Sums of squares for a spin-½ chain with XX, XZ, YY and ZX terms

Each site n ∈ ℤ has a spin ½, with Pauli matrices Xₙ, Yₙ, Zₙ, and

H = Σₙ [XₙXₙ₊₁ − 2 XₙZₙ₊₁ + 0.5 YₙYₙ₊₁ + ZₙXₙ₊₁].

Bound the ground-state energy per site, e, by writing H as a constant plus squares.

Bounds are rounded outwards (lower ones down, upper ones up), but values after ≈ are rounded to the nearest. Gaps come from the printed numbers.

Term by term, e ≥ −4.5. Anticommuting terms do better, with a term shared among its translates where that helps: (−X₁Z₂ + X₂X₃ − X₂Z₃)² = 3 and (0.5Y₁Y₂ + Z₂X₃)² = 1.25, so e ≥ −√3 − √1.25 ≥ −2.851.

A square A†A has a nonnegative mean, and a Pauli string's lies in [−1, 1]. Write ≃ for equality once summed over translates.
A = 3 + Y₁Y₂ + X₂X₃ − 2X₂Z₃ + Z₂X₃ has A†A = 16 + 6Y₁Y₂ + 6X₂X₃ − 12X₂Z₃ − 4Y₂Y₃ + 6Z₂X₃ ≃ 16 + 6X₁X₂ − 12X₁Z₂ + 2Y₁Y₂ + 6Z₁X₂.
The summand of H is then ≃ (1/6) A†A − 8/3 + (1/6) Y₁Y₂, so e ≥ −8/3 − 1/6 = −17/6 ≈ −2.8333.

A better choice:
B = 4 − 4iY₁ − 8iY₂ − 5iY₃ + 5X₂X₃ − 2X₂Z₃ + 6X₃X₄ has B†B = 186 + 64Y₁Y₂ + 60X₂X₃ + 34X₂Z₃ + 80Y₂Y₃ + 80Z₂X₃ − 32Z₂Z₃ + 48X₃X₄ + 60Z₃X₄ + 40Y₁Y₃ + 60X₂X₄ ≃ 186 + 108X₁X₂ + 34X₁Z₂ + 144Y₁Y₂ + 140Z₁X₂ − 32Z₁Z₂ + 60X₁X₃ + 40Y₁Y₃.
C = 12 + iY₁ − iY₃ − 5X₁Z₂ + 3Y₁Y₂ + 2X₂X₃ − 6X₂Z₃ + 4Z₂X₃ has C†C = 236 − 120X₁Z₂ + 72Y₁Y₂ − 30Z₁X₂ + 10Z₁Z₂ + 60X₂X₃ − 140X₂Z₃ − 48Y₂Y₃ + 96Z₂X₃ + 8Z₂Z₃ − 40X₁X₃ − 2Y₁Y₃ ≃ 236 + 60X₁X₂ − 260X₁Z₂ + 24Y₁Y₂ + 66Z₁X₂ + 18Z₁Z₂ − 40X₁X₃ − 2Y₁Y₃.
D = 5 − 4iY₁ − iY₂ + 3iY₃ + 5X₁X₂ − 2X₁Z₂ + 6X₂X₃ + 2Z₂X₃ has D†D = 120 + 54X₁X₂ − 10X₁Z₂ + 8Y₁Y₂ + 40Z₁X₂ − 16Z₁Z₂ + 56X₂X₃ − 36X₂Z₃ − 6Y₂Y₃ + 32Z₂X₃ − 12Z₂Z₃ + 52X₁X₃ − 24Y₁Y₃ ≃ 120 + 110X₁X₂ − 46X₁Z₂ + 2Y₁Y₂ + 72Z₁X₂ − 28Z₁Z₂ + 52X₁X₃ − 24Y₁Y₃.
The summand of H is then ≃ 0.00213 B†B + 0.00745 C†C + 0.0029 D†D − 2.50238 + 0.00396 X₁X₂ − 0.00202 X₁Z₂ + 0.00868 Y₁Y₂ + 0.0013 Z₁X₂ + 0.01526 Z₁Z₂ + 0.0194 X₁X₃ − 0.0007 Y₁Y₃, so e ≥ −2.5537, after subtracting the sizes of the leftover strings.

Matrix-product states of bond dimension χ give e ≤ −2.159 (χ = 2), −2.223 (χ = 4), −2.235 (χ = 8) and −2.237 (χ = 16 to 32). From its unrounded means, the best has ⟨B†B⟩ = 27, ⟨C†C⟩ = 23.6 and ⟨D†D⟩ = 15.6. With their weights these contribute 0.058 + 0.176 + 0.045 = 0.279 to its excess of about 0.317 over −2.5537, and the leftover strings the rest. The best product state found has −1.590, which puts the correlation energy at about 0.647. Gaps to −2.237 below are fractions of that.

A semidefinite program finds the best squares built from all strings, of limited length, in a window of sites, with leftover terms of H bounded by their size:

most factors | most sites spanned | window | strings | e ≥ | gap | time
1 | 1 | 4 | 13 | −3.663 | 220% | 0.02 s
1 | 1 | 12 | 37 | −3.663 | 220% | 0.03 s
2 | 2 | 4 | 40 | −2.50001 | 41% | 0.03 s
2 | 2 | 10 | 112 | −2.329 | 14% | 0.2 s
2 | 3 | 6 | 100 | −2.355 | 18% | 0.1 s
3 | 3 | 4 | 112 | −2.50001 | 41% | 0.09 s
3 | 3 | 6 | 208 | −2.346 | 17% | 0.6 s
2 | 3 | 10 | 184 | −2.308 | 11% | 1 s
3 | 3 | 8 | 304 | −2.295 | 9.0% | 4 s
3 | 4 | 6 | 397 | −2.346 | 17% | 2 s

So −2.295 ≤ e ≤ −2.237. The lower bound comes from the row (3, 3, 8), by a separate certificate that is not printed. The row (2, 2, 10) falls from −2.329 to −2.377 when the squares may not use Yₙ anywhere, −2.365 without Zₙ, −2.365 without Xₙ, −2.356 without ZₙZₙ₊₁, −2.346 without XₙXₙ₊₁, −2.339 without YₙXₙ₊₁, −2.337 without XₙYₙ₊₁ and −2.336 without YₙZₙ₊₁. Other strings, which it uses no more than these, were not tested.

uncertified mean | best row's optimum | trial state
XₙXₙ₊₁ | −0.206 | −0.218
XₙZₙ₊₁ | 0.615 | 0.601
YₙYₙ₊₁ | −0.487 | −0.464
ZₙXₙ₊₁ | −0.614 | −0.586
ZₙZₙ₊₁ | −0.206 | −0.204
XₙXₙ₊₂ | −0.294 | −0.264
YₙYₙ₊₂ | 0.074 | 0.066